Error bounds on the number of promoted electrons in H₃CBe⁺

H₃CBe⁺ has C–Be in that order along the threefold axis z, and one H in the yz plane. It has C–H = 1.11 Å, C–Be = 1.65 Å and ∠HCBe = 110°. Ĥ is the Coulomb Hamiltonian of 6 electrons (6 more are frozen) in 10 orbitals: 1e⁴ 4a₁² of Hartree–Fock (RHF) in cc-pVDZ, and the 7 virtual combinations closest to the ANO-RCC-MB space. Its rounded integrals define a finite-basis problem, not the continuum one. Energies are in mEh, with totals counted from E(RHF) = −53.922 Eh. The Fock levels are 1e −746 (57% on C), 4a₁ −674 (60% on C), 5a₁ −259 (94% on Be), 2e −134 (95% on Be), 6a₁ 248 (47% on Be), 3e 428 (56% on H) and 7a₁ 469 (45% on H). Percentages are uncertified weights of orbitals on sets of like atoms and, below, of vectors in excitations i → a of the RHF determinant (only the largest are listed).

ψ is the lowest of 2528 ¹A′ states (in Cs), and A is the number of promoted electrons, the total occupation of the orbitals that RHF leaves empty. Operators are projected on these states. Enclose ⟨A⟩ in ψ from the means E, a and standard deviations σ, Δ of Ĥ, A in trial states φ: Ritz vectors in the Hartree–Fock determinant's Krylov spaces. A sharp floor under the second level may be used. Bounds are rounded outwards. Widths are taken from the printed bounds; other table entries, intermediate steps and diagnostics use unrounded values.

As an exception, ratios quoted in the text come from the printed numbers. Bounds on sin θ are rounded up, and the worst-case cos θ down.

The one-electron matrix of A has the rounded eigenvalues 0 (×3), 1 (×7). Filling the unrounded ones from either end with 3 pairs gives A₋ = 0 ≤ A ≤ A₊ = 6. The determinant is an eigenstate of A, with Δ = 0, and its σ² = 292² is 40% 1e² → 3e², 14% 1e 4a₁ → 3e 7a₁ and 5.0% 4a₁² → 7a₁². The second ¹A′ level (88% 4a₁ → 5a₁), rounded down, is β = 106. A verified Cholesky factorization of Ĥ − β plus a rank-one term proves that only ψ lies below it (this step needs the whole matrix, and is not timed below).

Write ψ = φ cos θ + χ sin θ, with χ ⊥ φ. Any admixture of levels above β adds to the spread of φ's energy, so (Temple, Eckart) tan θ ≤ σ/(β − E), which for Krylov 2 is 88.12/(106 + 50.5): at worst, sin θ = 0.491 and cos θ = 0.8711. If B ⪰ 0 has mean b in φ, Cauchy–Schwarz gives ⟨B⟩ ≥ ⟨ψ|B|φ⟩²/b ≥ (b cos θ − Δ sin θ)²/b for a positive bracket (Weinhold). Here a = 0.058 and Δ = 0.3361. For B = A the bracket is 0.058×0.8711 − 0.3361×0.491 = −0.115, which adds nothing to A₋. For B = 6 − A the bracket is 5.942×0.8711 − 0.3361×0.491 = 5.011, so ⟨A⟩ ≤ 6 − 5.011²/5.942 ≈ 1.78.

The same steps for each trial state, with the milliseconds taken to find it, give:
φ | dimension | ms | E | σ | a | Δ | sin θ ≤ | lower | upper
RHF | 1 | <0.1 | 0.0 | 292 | 0.000 | 0 | 0.940 | A₋ | 5.30
Krylov 2 | 2 | 10 | −50.5 | 88.1 | 0.058 | 0.336 | 0.491 | A₋ | 1.78
Krylov 4 | 4 | 19 | −55.3 | 28.3 | 0.078 | 0.395 | 0.173 | A₋ | 0.39
Krylov 6 | 6 | 28 | −55.9 | 15.1 | 0.083 | 0.405 | 0.0932 | 0.02 | 0.21
Krylov 8 | 8 | 38 | −56.1 | 11.3 | 0.087 | 0.411 | 0.0698 | 0.03 | 0.18
Krylov 12 | 12 | 58 | −56.3 | 3.12 | 0.088 | 0.413 | 0.0193 | 0.073 | 0.107
Krylov 16 | 16 | 77 | −56.3 | 0.478 | 0.0887 | 0.413 | 0.00295 | 0.0862 | 0.0912
Krylov 24 | 24 | 110 | −56.3 | 0.00346 | 0.088713 | 0.414 | 2.14×10⁻⁵ | 0.088695 | 0.088732

Every other configuration has A ≥ 1, so the RHF determinant has a weight of at least 0.911268 in ψ. The width at Krylov 24 is 0.042% of 0.0887, the distance from RHF's 0 to the uncertified true 0.0887.

Diagonalization (uncertified) gives E₀ = −56.28 and ⟨A⟩ = 0.0887134, and locates the slack. For some of the trial states, the table compares the bound on sin θ that an exact E₀ would allow with the true value, and then shows what the error χ is made of and how much it changes ⟨A⟩:
φ | E − E₀ | Eckart's √((E − E₀)/(β − E₀)) | true sin θ | χ | cosine of χ and (A − a)φ | linear term, sin 2θ ⟨χ, Aφ⟩ | ⟨A⟩ − a
Krylov 2 | 5.8 | 0.19 | 0.10 | 52% doubles | 0.19 | 0.013 | 0.031
Krylov 4 | 1.0 | 0.079 | 0.064 | 75% singles | 0.12 | 0.0058 | 0.011
Krylov 6 | 0.39 | 0.049 | 0.043 | 90% singles | 0.10 | 0.0036 | 0.0056
Krylov 8 | 0.13 | 0.028 | 0.022 | 91% singles | 0.090 | 0.0016 | 0.0021
Krylov 12 | 0.0092 | 0.0076 | 0.0048 | 77% singles | 0.076 | 0.00030 | 0.00033

At Krylov 4, the bound on sin θ is 2.7 times the truth: it allows for an error only 162 above E₀, while the root-mean-square excitation is 444. For Krylov 4, (A − a)φ is 88% doubles and χ mainly singles, and taking the two as parallel overstates the linear term 8.3-fold.

With Krylov 24's sin θ ≤ 2.14×10⁻⁵, other observables are bounded too:
observable | range | RHF | a | Δ | lower | upper
kinetic energy, ½Σp² over the 6 active electrons (in Eh) | [2.8, 13.9] | 5.706 | 5.740682 | 1.06 | 5.740636 | 5.740728
spatial extent, Σr² over the 6 active electrons, about the centre of nuclear charge (in a₀²) | [17.9, 101.4] | 33.7653 | 34.64173 | 7.89 | 34.64139 | 34.64207

Varying C–Be, with new orbitals, Krylov 24 gives:
C–Be | β − E | σ | sin θ ≤ | range | a | Δ | lower | upper
1.40 Å | 179 | 0.00133 | 7.40×10⁻⁶ | [0, 6] | 0.074900 | 0.382 | 0.074894 | 0.074906
1.65 Å | 162 | 0.00346 | 2.14×10⁻⁵ | [0, 6] | 0.088713 | 0.414 | 0.088695 | 0.088732
1.90 Å | 148 | 0.00999 | 6.76×10⁻⁵ | [0, 6] | 0.11613 | 0.469 | 0.11606 | 0.11620
2.20 Å | 140 | 0.0212 | 0.000152 | [0, 6] | 0.16513 | 0.554 | 0.16496 | 0.16530
2.60 Å | 140 | 0.0490 | 0.000352 | [0, 6] | 0.23123 | 0.645 | 0.23077 | 0.23169

So ⟨A⟩ rises at each step from 1.40 Å to 2.60 Å.